Error bounds on the dipole moment μ_z of AlSe⁻

AlSe⁻ has a bond of 2.25 Å, with z pointing from Al to Se. Ĥ is the Coulomb Hamiltonian of 10 electrons (38 more are frozen) in 8 orbitals: 10σ² 11σ² 5π⁴ 12σ² of Hartree–Fock (RHF) in aug-cc-pVDZ, and the span of their 3 most occupied MP2 natural virtuals. Its rounded integrals define a finite-basis problem, not the continuum one. Energies are in mEh, with totals counted from E(RHF) = −2641.821 Eh. The Fock levels are 10σ −632 (90% on Se), 11σ −253, 5π −129 (90% on Se), 12σ −103 (65% on Al), 6π 341 and 13σ 535 (66% on Al). Percentages are uncertified weights of orbitals on atoms and, below, of vectors in excitations i → a of the RHF determinant (only the largest are listed).

ψ is the lowest of 328 ¹A₁ states (in C₂v), and A is the dipole moment μ_z, Σqz over all charges q, about the centre of nuclear charge (in D). Operators are projected on these states. Enclose ⟨A⟩ in ψ from the means E, a and standard deviations σ, Δ of Ĥ, A in trial states φ: Ritz vectors in the Hartree–Fock determinant's Krylov spaces. A sharp floor under the second level may be used. Bounds are rounded outwards. Widths are taken from the printed bounds; other table entries, intermediate steps and diagnostics use unrounded values.

As an exception, ratios quoted in the text come from the printed numbers. Bounds on sin θ and the margin after ± are rounded up, and the worst-case cos θ down.

The one-electron matrix of A has the rounded eigenvalues −6.56, −3.37 (×2), −1.19, 4.07, 5.16 (×2), 12.02, and the frozen electrons add −5.52. Filling the unrounded ones from either end with 5 pairs gives A₋ = −26.4 ≤ A ≤ A₊ = 45. Shell by shell, RHF gives −5.519 (frozen electrons) − 2×1.927 (10σ) + 2×1.635 (11σ) − 4×1.758 (5π) + 2×7.032 (12σ) ≈ 0.93. The determinant's Δ² = 4×3.34² (5π → 6π) + 2×4.58² (12σ → 13σ) + 2×1.67² (11σ → 13σ) + … ≈ 9.60², and its σ² = 213² is 28% 5π² → 6π², 20% 11σ 5π → 6π 13σ and 17% 5π 12σ → 6π 13σ. The second ¹A₁ level (95% 5π → 6π), rounded down, is β = 186. A verified Cholesky factorization of Ĥ − β plus a rank-one term proves that only ψ lies below it (this step needs the whole matrix, and is not timed below).

Write ψ = φ cos θ + χ sin θ, with χ ⊥ φ. Any admixture of levels above β adds to the spread of φ's energy, so (Temple, Eckart) tan θ ≤ σ/(β − E), which for Krylov 2 is 87.08/(186 + 39.9): at worst, sin θ = 0.3597 and cos θ = 0.9330. If B ⪰ 0 has mean b in φ, Cauchy–Schwarz gives ⟨B⟩ ≥ ⟨ψ|B|φ⟩²/b ≥ (b cos θ − Δ sin θ)²/b for a positive bracket (Weinhold). Here a = 1.18 and Δ = 8.260. For B = A + 26.4 the bracket is 27.58×0.9330 − 8.260×0.3597 = 22.76, so ⟨A⟩ ≥ −26.4 + 22.76²/27.58 ≈ −7.7. For B = 45 − A the bracket is 43.82×0.9330 − 8.260×0.3597 = 37.91, so ⟨A⟩ ≤ 45 − 37.91²/43.82 ≈ 13. Without Δ, the bound a ± (A₊ − A₋) sin θ = 1.18 ± 25.7 is 2.6 times as wide.

The same steps for each trial state, with the milliseconds taken to find it, give:
φ | dimension | ms | E | σ | a | Δ | sin θ ≤ | lower | upper
RHF | 1 | <0.1 | 0.0 | 213 | 0.93 | 9.60 | 0.754 | −22.2 | 34.3
Krylov 2 | 2 | 0.3 | −39.9 | 87.1 | 1.18 | 8.26 | 0.360 | −7.7 | 12.2
Krylov 4 | 4 | 0.5 | −45.2 | 22.4 | 1.36 | 7.94 | 0.0964 | −0.4 | 3.3
Krylov 6 | 6 | 0.6 | −45.6 | 8.18 | 1.47 | 8.00 | 0.0354 | 0.8 | 2.1
Krylov 8 | 8 | 0.8 | −45.7 | 3.38 | 1.51 | 8.03 | 0.0146 | 1.27 | 1.76
Krylov 12 | 12 | 1 | −45.7 | 0.241 | 1.520 | 8.03 | 0.00105 | 1.502 | 1.537
Krylov 16 | 16 | 1 | −45.7 | 0.0151 | 1.5191 | 8.03 | 6.53×10⁻⁵ | 1.5180 | 1.5202

The RHF value, 0.93139, is first excluded by Krylov 8, and Krylov 16 proves that correlation in this space raises ⟨A⟩ by 0.5866 to 0.5889 D. ⟨A⟩ is positive, as Krylov 6 is the first to prove. The width at Krylov 16 is 0.37% of 0.588, the distance from RHF's 0.931 to the uncertified true 1.519.

Diagonalization (uncertified) gives E₀ = −45.68 and ⟨A⟩ = 1.51909, and locates the slack. For some of the trial states, the table compares the bound on sin θ that an exact E₀ would allow with the true value, and then shows what the error χ is made of and how much it changes ⟨A⟩:
φ | E − E₀ | Eckart's √((E − E₀)/(β − E₀)) | true sin θ | χ | unsigned cosine of χ and (A − a)φ | linear term, sin 2θ ⟨χ, Aφ⟩ | ⟨A⟩ − a
Krylov 2 | 5.8 | 0.16 | 0.084 | 48% doubles | 0.24 | 0.34 | 0.34
Krylov 4 | 0.52 | 0.048 | 0.033 | 63% singles | 0.29 | 0.16 | 0.16
Krylov 6 | 0.084 | 0.020 | 0.014 | 81% singles | 0.23 | 0.053 | 0.054
Krylov 8 | 0.0098 | 0.0066 | 0.0041 | 71% singles | 0.065 | 0.0043 | 0.0044
Krylov 12 | 4.7×10⁻⁵ | 0.00045 | 0.00025 | 73% doubles | 0.11 | −0.00046 | −0.00046

At Krylov 4, the bound on sin θ is 2.9 times the truth: it allows for an error only 232 above E₀, while the root-mean-square excitation is 672.

With Krylov 16's sin θ ≤ 6.53×10⁻⁵, other observables are bounded too:
observable | range | RHF | a | Δ | lower | upper
inverse-distance sum at Se, Σ1/r over the active electrons, with r measured from the Se nucleus (in a₀⁻¹) | [3.2, 5.69] | 4.6379 | 4.617843 | 0.318 | 4.617801 | 4.617885
quadrupole moment Θ_zz, ½Σq(3z² − r²) over all charges q, about the centre of nuclear charge (in ea₀²) | [−47.3, 23.9] | −10.4954 | −10.3823 | 10.8 | −10.3837 | −10.3808

Varying Al–Se, with new orbitals, Krylov 16 gives:
Al–Se | β − E | σ | sin θ ≤ | range | a | Δ | lower | upper
2.00 Å | 262 | 0.00955 | 3.65×10⁻⁵ | [−26.6, 40.9] | 2.8355 | 7.52 | 2.8349 | 2.8361
2.25 Å | 232 | 0.0151 | 6.53×10⁻⁵ | [−26.4, 45] | 1.5191 | 8.03 | 1.5180 | 1.5202
2.60 Å | 200 | 0.0308 | 0.000155 | [−27.4, 48.9] | −0.4682 | 8.48 | −0.4709 | −0.4656
3.00 Å | 177 | 0.0690 | 0.000391 | [−31.2, 52.5] | −2.579 | 8.93 | −2.586 | −2.571
3.60 Å | 145 | 0.219 | 0.00151 | [−40, 54.6] | −4.479 | 9.46 | −4.508 | −4.449

So ⟨A⟩ falls at each step from 2.00 Å to 3.60 Å, and it has opposite signs at 2.25 Å and 2.60 Å.